Bound states of a waveguide junction with three leads

· · · · · ↑
· A · B C D
· E F G · ↓
← H · · · ·
· I J K · ·
L M · · · ·

The lettered columns are 4, 4, 5, 4, 5 and 4 wide, and the rows, from the top, 4, 5, 4, 3 and 5 high. Each arrow continues its row or column to infinity. With hard walls, bound the eigenvalues λₙ of −∇² below the continuum.

Bounds are rounded outwards (lower ones down, upper ones up). Gaps and binding energies come from the printed numbers.

The leads are 4 wide, so the continuum's edge is π²/16 = 0.6168503. Cutting off the leads and separating these pieces, with Neumann conditions on all sides that aren't entirely wall, can only lower any level that lies below the edge:

piece | size | hard on | levels/π²
A | 4×4 | left, right, top | too high: (1/4)² + (1/8)² = 5/64
BG | 4×9 | bottom, top | 0 + (1/9)² = 1/81; 0 + (2/9)² = 4/81; too high: (1/4)² + (1/9)² = 97/1296
C | 5×4 | bottom, top | too high: 0 + (1/4)² = 1/16
D | 4×4 | right | (1/8)² + 0 = 1/64; too high: (1/8)² + (1/4)² = 5/64
EHI | 4×12 | no side | 0 + 0 = 0; 0 + (1/12)² = 1/144; 0 + (1/6)² = 1/36; too high: 0 + (1/4)² = 1/16
F | 5×5 | bottom, top | 0 + (1/5)² = 1/25; too high: (1/5)² + (1/5)² = 2/25
JK | 9×3 | right, bottom, top | too high: (1/18)² + (1/3)² = 37/324
LM | 8×5 | left, right, bottom | (1/8)² + (1/10)² = 41/1600; too high: (1/4)² + (1/10)² = 29/400

With eight values below 1/16, at most eight levels lie there. Hard walls around EFG (13×5, with 194/4225) and LM (8×5, with 89/1600) prove at least two.

Cut each lead off. A hard wall at the cut raises the levels. A Robin wall with the coefficient κ = √(t − ε), where t is that lead's threshold, can only lower any level that lies below the energy ε. With ε at the edge, finite elements (Lehmann–Goerisch from below, Ritz from above) bracket the count:

lead kept, in widths | Robin levels ≥ | hard levels ≤ | count | time
0 | 0.3558, 0.3845, 0.4192, 0.4689, 0.5065, 0.6360 | 0.3877, 0.4595, 0.4778, 0.6175 | 3 to 5 | 0.7 s
1/2 | 0.3785, 0.4413, 0.4683, 0.4763, 0.5239, 0.6362 | 0.3818, 0.4495, 0.4730, 0.5306, 0.5560, 0.6434 | 5 | 0.8 s
3/2 | 0.3802, 0.4454, 0.4715, 0.4950, 0.5337, 0.6352 | 0.3804, 0.4458, 0.4718, 0.4984, 0.5368, 0.6383 | 5 | 0.9 s

Putting ε at each level gives the lower bounds below, and trial tails that decay at the rate κ give the upper ones. Binding is the edge minus the upper bound.

n | κ | lower | upper | binding/edge | gap/binding
1 | 0.4863 | 0.380264 | 0.380275 | 38.4% | 0.0046%
2 | 0.4137 | 0.445603 | 0.445609 | 27.8% | 0.0035%
3 | 0.381 | 0.471635 | 0.471642 | 23.5% | 0.0048%
4 | 0.3466 | 0.496665 | 0.496674 | 19.5% | 0.0075%
5 | 0.2857 | 0.535186 | 0.535199 | 13.2% | 0.016%

So exactly five levels lie below the edge. The maps give the trial probabilities in percent (uncertified), with the sign of ψ, or ± where both signs matter.

n = 1, with 1% in the leads:
 ·  2  ·  1 <1 <1
 · 38 39  9  ·  ·
 ·  9  ·  ·  ·  ·
 ·  1 <1 <1  ·  ·
<1 <1  ·  ·  ·  ·

n = 2, with 3% in the leads:
  ·  <1   ·  −3  −1  <1
  ·  +2  −8 −11   ·   ·
  · +15   ·   ·   ·   ·
  · +16  +1  <1   ·   ·
+12 +28   ·   ·   ·   ·

n = 3, with 1% in the leads:
  ·  −1   ·  +9  +3  +2
  · −14 ±10 +24   ·   ·
  ·  −3   ·   ·   ·   ·
  ·  +3  <1  <1   ·   ·
+10 +20   ·   ·   ·   ·

n = 4, with 22% in the leads:
  ·  <1   ·  <1 +16 +56
  ·  +1  −1  −1   ·   ·
  ·  +1   ·   ·   ·   ·
  ·  <1  <1  <1   ·   ·
 −1  −1   ·   ·   ·   ·

n = 5, with 14% in the leads:
  ·  −2   ·  +5  ±1  −1
  · −10  ±6  +6   ·   ·
  · +31   ·   ·   ·   ·
  ·  +6  <1  <1   ·   ·
 −9  −9   ·   ·   ·   ·